The order of the low levels of two electrons on three charges 3/2 (isosceles triangle with apex angle 120°, R = 2 bohr)

Two electrons move in the continuum around fixed point charges: X(1) and X(3) are each a distance R from X(2), at an angle of 120°, where R = 2. In atomic units Ĥ = h₁ + h₂ + 1/r₁₂, with h = −∇²/2 − (3/2)/r_X(1) − (3/2)/r_X(2) − (3/2)/r_X(3). Energies omit the Coulomb energy among the centres, 2·(9/4)/2 + (9/4)/3.464 ≈ 2.900. The point group is C2v, with X(1) at (0, 1.73, −0.33), X(2) at (0, 0, 0.67) and X(3) at (0, −1.73, −0.33). Levels are numbered 1¹A₁, 2¹A₁, … in each sector. How much of their order can be proved?

Bounds are rounded outwards (lower ones down, upper ones up). Gaps come from the printed numbers.

The states of h below −0.502 are counted by the eigenvalues above 1 of its Birman–Schwinger kernel. Expanding that in 1518 Sturmians, with a bound on the rest, shows that eigenvalue number 29 is at most 0.976, so there are only 28: 12×a₁ + 7×b₂ + 6×b₁ + 3×a₂. Gaussian orbitals |i⟩ approximate those, and 3×b₁ + 3×b₂ + 5×a₁ + a₂ more allow for correlation. Bounds on their residuals prove h ≥ Σ eᵢ|i⟩⟨i| − 0.502(1 − P), where P projects on all 40. These are the main ones used below, with their radius about the centre of charge, their mean inverse distance from each kind of centre (which shows where they sit) and their e:

orbital | √⟨r²⟩ | ⟨1/r_X(1)⟩ | ⟨1/r_X(2)⟩ | e
1a₁ | 1.34 | 0.63 | 1.27 | −2.7347
1b₂ | 1.93 | 0.95 | 0.54 | −2.2833
2a₁ | 1.89 | 0.81 | 0.93 | −2.0199
1b₁ | 2.17 | 0.44 | 0.57 | −1.4260
3a₁ | 2.3 | 0.49 | 0.53 | −1.3740
4a₁ | 3.0 | 0.38 | 0.45 | −1.1292
2b₂ | 2.6 | 0.46 | 0.50 | −1.1245

Without repulsion a configuration has its bare energy, the sum of its e. A state with an electron outside P is only known to lie above −2.7347 − 0.502 = −3.2367, a ceiling on every bound from these orbitals. Bazley's projection restores part of the repulsion: by Cauchy–Schwarz, 1/r₁₂ is at least the operator that is (Q r₁₂ Q)⁻¹ on a set Q of configurations and 0 elsewhere, so that replacement lowers every level. Here Q holds all 1600 products, and the true Ĥ in the same space gives upper bounds (26 s). Each gap is relative to the level's distance below the one-electron ion at −2.733.

level | leading configuration (uncertified) | its bare energy | lower | upper | gap
1¹A₁ | (1a₁)² 87% | −2.7347 − 2.7347 = −5.4694 | −4.815 | −4.790 | 1.2%
1³B₂ | 1a₁ 1b₂ 97% | −2.7347 − 2.2833 = −5.0180 | −4.605 | −4.594 | 0.59%
1¹B₂ | 1a₁ 1b₂ 92% | −2.7347 − 2.2833 = −5.0180 | −4.413 | −4.390 | 1.4%
1³A₁ | 1a₁ 2a₁ 99% | −2.7347 − 2.0199 = −4.7546 | −4.291 | −4.278 | 0.84%
2¹A₁ | (1b₂)² 43% | −2.2833 − 2.2833 = −4.5666 | −4.189 | −4.158 | 2.2%
2³B₂ | 1b₂ 2a₁ 97% | −2.2833 − 2.0199 = −4.3032 | −3.929 | −3.915 | 1.2%
3¹A₁ | 1a₁ 2a₁ 47% | −2.7347 − 2.0199 = −4.7546 | −3.886 | −3.831 | 5.0%
1³B₁ | 1a₁ 1b₁ 96% | −2.7347 − 1.4260 = −4.1607 | −3.729 | −3.721 | 0.81%
2³A₁ | 1a₁ 3a₁ 95% | −2.7347 − 1.3740 = −4.1087 | −3.685 | −3.674 | 1.2%
1¹B₁ | 1a₁ 1b₁ 91% | −2.7347 − 1.4260 = −4.1607 | −3.671 | −3.655 | 1.7%
4¹A₁ | 1a₁ 3a₁ 84% | −2.7347 − 1.3740 = −4.1087 | −3.633 | −3.612 | 2.4%
2¹B₂ | 1b₂ 2a₁ 65% | −2.2833 − 2.0199 = −4.3032 | −3.620 | −3.577 | 5.1%
3³A₁ | 1a₁ 4a₁ 93% | −2.7347 − 1.1292 = −3.8639 | −3.522 | −3.515 | 0.90%
5¹A₁ | 1a₁ 4a₁ 80% | −2.7347 − 1.1292 = −3.8639 | −3.509 | −3.497 | 1.6%
3³B₂ | 1a₁ 2b₂ 91% | −2.7347 − 1.1245 = −3.8592 | −3.475 | −3.462 | 1.8%

The same calculation puts every other level at −3.454 or above, so exactly 8·1 + 7·3 = 29 states lie lower, counting each level's spin and spatial degeneracy. The proved order is 1¹A₁ < 1³B₂ < 1¹B₂ < 1³A₁ < 2¹A₁ < 2³B₂ < 3¹A₁ < 1³B₁ < 2³A₁ < 1¹B₁ < {4¹A₁, 2¹B₂} < 3³A₁ < 5¹A₁ < 3³B₂, with overlapping enclosures in braces. Repulsion puts 2³A₁ below 2¹B₂, although 1a₁ 3a₁ starts 0.1945 above 1b₂ 2a₁.

Separate Temple–Lehmann bounds with correlated Gaussians narrow 1¹A₁ to [−4.7934131, −4.7933936], 1³B₂ to [−4.5950053, −4.5949945], 1¹B₂ to [−4.3927451, −4.3927314] and 2³B₂ to [−3.916798, −3.916704].

Where one configuration makes up at least half of both a triplet and a singlet of the same symmetry, the best of these enclosures test Hund's rule. The means are those of the pure configuration in each spin:

configuration | levels | ⟨r₁₂⟩ | ⟨1/r₁₂⟩ | singlet − triplet | lower level
1a₁ 1b₂ | 1³B₂, 1¹B₂ | 2.59, 1.81 | 0.438, 0.720 | [0.2022494, 0.2022739] | triplet
1b₂ 2a₁ | 2³B₂, 2¹B₂ | 3.08, 1.76 | 0.380, 0.829 | [0.296704, 0.339798] | triplet
1a₁ 1b₁ | 1³B₁, 1¹B₁ | 2.49, 2.21 | 0.468, 0.580 | [0.050, 0.074] | triplet
1a₁ 3a₁ | 2³A₁, 4¹A₁ | 2.52, 2.33 | 0.461, 0.566 | [0.041, 0.073] | triplet
1a₁ 4a₁ | 3³A₁, 5¹A₁ | 3.09, 3.05 | 0.373, 0.424 | [0.006, 0.025] | triplet